Hydrogen in a spherical cavity: hypervirial bounds

In atomic units, H = −½∇² − 1/r acts in the 3D continuum region r < 8, with ψ = 0 at r = 8. Use moments of the density to locate E, the second level with ℓ = 2, and its force on the wall at r = R = 8, meaning −∂E/∂R at fixed potential. Levels are counted within that sector.

Bounds, including intermediate ones, are rounded outwards (lower ones down, upper ones up). Gaps come from the printed numbers.

With r = 8x and e = 128E, u = r × (radial function) obeys −u″ + Qu = eu, where Q = 6/x² − 16/x. Let ∫u² dx = 1 and w = u′(1)². For g(0) = 0, the commutator with g∂ + ∂g gives ⟨Dg⟩ = g(1)w, where Dg = ½g‴ + 2(e − Q)g′ − Q′g. So
  g = x: w = 2e + 16⟨1/x⟩
  g = x²: w = 4e⟨x⟩ − 12⟨1/x⟩ + 48
  g = x³: w = 6e⟨x²⟩ − 21 + 80⟨x⟩
  g = x⁴: w = 8e⟨x³⟩ − 24⟨x⟩ + 112⟨x²⟩
  g = x⁵: w = 10e⟨x⁴⟩ − 18⟨x²⟩ + 144⟨x³⟩
  g = x⁶: w = 12e⟨x⁵⟩ + 176⟨x⁴⟩
  g = x⁷: w = 14e⟨x⁶⟩ + 33⟨x⁴⟩ + 208⟨x⁵⟩
  g = x⁸: w = 16e⟨x⁷⟩ + 84⟨x⁵⟩ + 240⟨x⁶⟩
If Dg > 0 inside and g(1) ≤ 0, the two sides have opposite signs, so no level has that e. Dg is linear in e, so checking two energies excludes all between. The windows below are placed knowing the levels, from local-energy bounds.

g = x − 13x² + 161x³ − 981x⁴ + 2663x⁵ − 3514x⁶ + 2229x⁷ − 546x⁸ has g(1) = 0 and
  x·Dg = e(2x − 52x² + 966x³ − 7848x⁴ + 26630x⁵ − 42168x⁶ + 31206x⁷ − 8736x⁸) + 172 − 4005x + 36424x² − 157806x³ + 383472x⁴ − 544907x⁵ + 417768x⁶ − 131040x⁷.
At e = 17 that is 172 − 3971x + 35540x² − 141384x³ + 250056x⁴ − 92197x⁵ − 299088x⁶ + 399462x⁷ − 148512x⁸, which stays above 0.9 on 0 < x < 1, coming closest near x = 0.73.
At e = 25 that is 172 − 3955x + 35124x² − 133656x³ + 187272x⁴ + 120843x⁵ − 636432x⁶ + 649110x⁷ − 218400x⁸, which stays above 0.74 on 0 < x < 1, coming closest near x = 0.39.
This excludes 17 ≤ e ≤ 25.

g = 3x − 54x² + 443x³ − 2006x⁴ + 5223x⁵ − 7964x⁶ + 7017x⁷ − 3309x⁸ + 647x⁹ has g(1) = 0 and
  x·Dg = e(6x − 216x² + 2658x³ − 16048x⁴ + 52230x⁵ − 95568x⁶ + 98238x⁷ − 52944x⁸ + 11646x⁹) + 696 − 11895x + 83584x² − 318686x³ + 752112x⁴ − 1170103x⁵ + 1181580x⁶ − 693228x⁷ + 175984x⁸.
At e = 30 that is 696 − 11715x + 77104x² − 238946x³ + 270672x⁴ + 396797x⁵ − 1685460x⁶ + 2253912x⁷ − 1412336x⁸ + 349380x⁹, which stays above 1.1 on 0 < x < 1, coming closest near x = 0.44.
At e = 36 that is 696 − 11679x + 75808x² − 222998x³ + 174384x⁴ + 710177x⁵ − 2258868x⁶ + 2843340x⁷ − 1730000x⁸ + 419256x⁹, which stays above 0.43 on 0 < x < 1, coming closest near x = 0.76.
This excludes 30 ≤ e ≤ 36.

Local-energy bounds show that the second level is the only one between e = 36 and 82, with the next Δ ≈ 64.8 higher. For each degree of g, linear programs extend chains of excluded windows inwards from those two values until the steps become small, each aimed part of the way to the known level and checked exactly. On what is left, any g with g(1) = 1 puts w between the extremes of Dg.
degree | new windows | e ≥ | e ≤ | gap/Δ | w ≥ | w ≤ | seconds
4 | 0 | 36 | 82 | 0.71 | – | – | 0.04
6 | 0 | 36 | 82 | 0.71 | – | – | 0.06
8 | 0 | 36 | 82 | 0.71 | – | – | 0.08
10 | 3 | 43 | 82 | 0.60 | – | – | 0.2
12 | 16 | 47.9 | 51.2 | 0.051 | 130.4 | 136.9 | 0.7
14 | 11 | 49.03 | 49.39 | 0.0056 | 132.57 | 133.31 | 0.6
16 | 14 | 49.162 | 49.191 | 4.5e-4 | 132.838 | 132.897 | 0.9
The best of these give 0.38407 ≤ E ≤ 0.38431, and the force w/(2R³) = w/1024 lies between 0.129724 and 0.129783.

The eigenfunction has e ≈ 49.2, ⟨1/x⟩ ≈ 2.157, ⟨x⟩ ≈ 0.5630 and ⟨x²⟩ ≈ 0.3688 (uncertified), so the first relation reads w ≈ 98.4 + 34.5 ≈ 133.